The one-dimensional soft-Coulomb model of H₃

Three electrons on a continuous line repel by w(r) = 1/√(r² + 1), in atomic units. Fixed nuclei of charges 1, 1 and 1 at x = −2.5, 0.5 and 2.5 attract each with v(x) = −1/√((x + 2.5)² + 1) − 1/√((x − 0.5)² + 1) − 1/√((x − 2.5)² + 1). E is the lowest doublet, and E′ the lowest quartet. Nuclear repulsion is not included.

Bounds, including those on v, orbital energies and Onsager's cost, are rounded outwards (lower ones down, upper ones up). Gaps and the percentage recovered come from the printed numbers.

Cutting the line at ±14 with Neumann conditions can only lower E, and v ≥ −0.221 outside. With one, two or three electrons out there, their repulsion dropped and the rest bounded as below, the energy is at least −2.544 − 0.221 = −2.765, −1.542 − 2 × 0.221 = −1.984 or −3 × 0.221 = −0.663. So a lower bound for |x| < 14 holds on the whole line, up to −2.765.

At the nuclei, v(−2.5) = −1 − 1/√10 − 1/√26 = −1.512, v(0.5) = −1/√10 − 1 − 1/√5 = −1.763 and v(2.5) = −1/√26 − 1/√5 − 1 = −1.643. Inside the cuts, orbitals 1 to 4 have energies of at least −1.542, −1.251, −0.995, −0.667. Dropping w gives E ≥ −2 × 1.542 − 1.251 = −4.335.

Onsager: w is positive definite, so the three electrons with countercharges 0.8, 0.9 and 0.8 at −2.5, 0.5 and 2.5 have energy ≥ 0, self-terms included. In place of their repulsion, v becomes −0.2/√((x + 2.5)² + 1) − 0.1/√((x − 0.5)² + 1) − 0.2/√((x − 2.5)² + 1), at a cost of ½(3 + 0.8² + 0.9² + 0.8²)w(0) + 0.72w(2) + 0.72w(3) + 0.64w(5) ≤ 3.221. The new levels inside the cuts give E ≥ −2 × 0.213 − 0.124 − 3.221 = −3.771, recovering 44% of w's effect (about 1.27).

A preliminary trial state gives E ≤ −3.06. Bazley's inequality w ≥ P[P(w + c)⁻¹P]⁻¹P − c holds for any projection P and shift c > 0. If P keeps the orbital products with energy under the cutoff −3.06 + 3c, all others stay at or above −3.06, and a finite matrix gives the bound. Projected singly, the pairs in the orbitals (1,1,2), even or odd under exchange, would trade means for harmonic means:
pair | number | ⟨w⟩ | 1/⟨1/(w + 0.02)⟩ − 0.02
(1,1) even | 1 | 0.648 | 0.547
(1,2) odd | 1.5 | 0.453 − 0.106 ≈ 0.347 | 0.301
(1,2) even | 0.5 | 0.453 + 0.106 ≈ 0.559 | 0.440
First order is about −4.335 + 0.648 + 1.5 × 0.347 + 0.5 × 0.559 ≈ −2.887. The cutoff −3 keeps 31 doublets and gives −3.083. The best trial state's main configurations in the first eight orbitals have these uncertified weights.
orbitals | energy | in that matrix's lowest state | in the best trial state
(1,1,2) | −2 × 1.542 − 1.251 = −4.335 | 0.7250 | 0.7115
(1,2,3) | −1.542 − 1.251 − 0.995 = −3.788 | 0.0927 | 0.1012
(1,1,3) | −2 × 1.542 − 0.995 = −4.079 | 0.0953 | 0.0870
(1,1,4) | −2 × 1.542 − 0.667 = −3.751 | 0.0533 | 0.0575
(2,3,3) | −1.251 − 2 × 0.995 = −3.241 | 0.0062 | 0.0075
(1,2,4) | −1.542 − 1.251 − 0.667 = −3.460 | 0.0053 | 0.0069
(1,3,4) | −1.542 − 0.995 − 0.667 = −3.204 | 0.0046 | 0.0066
all others | – | 0.0176 | 0.0218

Rayleigh–Ritz with walls at ±14 gives upper bounds, and gaps are relative to w's effect, 1.27.
c | cutoff | Neumann states | lower | upper | gap | time
0.02 | −3 | 31 | −3.083 | −3.060 | 1.8% | 50 ms
0.2 | −2.46 | 85 | −3.0729 | −3.0660 | 0.54% | 70 ms
0.5 | −1.56 | 314 | −3.0699 | −3.0680 | 0.15% | 0.14 s
1 | −0.06 | 1217 | −3.06890 | −3.06846 | 0.035% | 1.1 s
With fewer states, Neumann cuts at ±4 give −3.215 inside but only −3.592 outside, and walls there give −2.853. Neumann cuts at ±7 give −3.071 inside and −3.018 outside, and walls there give −3.066. Altogether −3.06890 ≤ E ≤ −3.06846.

The same method encloses the other state.
state | bound without w (inside the cuts) | main orbitals and weight | lower | upper | minus E
lowest quartet | −3.788 | (1,2,3), 88% | −2.83506 | −2.83491 | [0.23340, 0.23399]

Moving the three nuclei gives:
spacings | nuclear repulsion | that plus E | E′ − E
2, 1 | w(1) + w(2) + w(3) = 1.4705 | [−2.0571, −2.0550] | [0.46404, 0.46693]
2.5, 1.5 | w(1.5) + w(2.5) + w(4) = 1.1686 | [−2.1137, −2.1121] | [0.34059, 0.34270]
3, 2 | w(2) + w(3) + w(5) = 0.959557 | [−2.10935, −2.10890] | [0.23340, 0.23399]
3.5, 2.5 | w(2.5) + w(3.5) + w(6) = 0.8105 | [−2.0828, −2.0815] | [0.14633, 0.14833]
4.5, 3.5 | w(3.5) + w(4.5) + w(8) = 0.6157 | [−2.03162, −2.03128] | [0.04495, 0.04553]
So along this path the total has a local minimum between (2, 1) and (3, 2).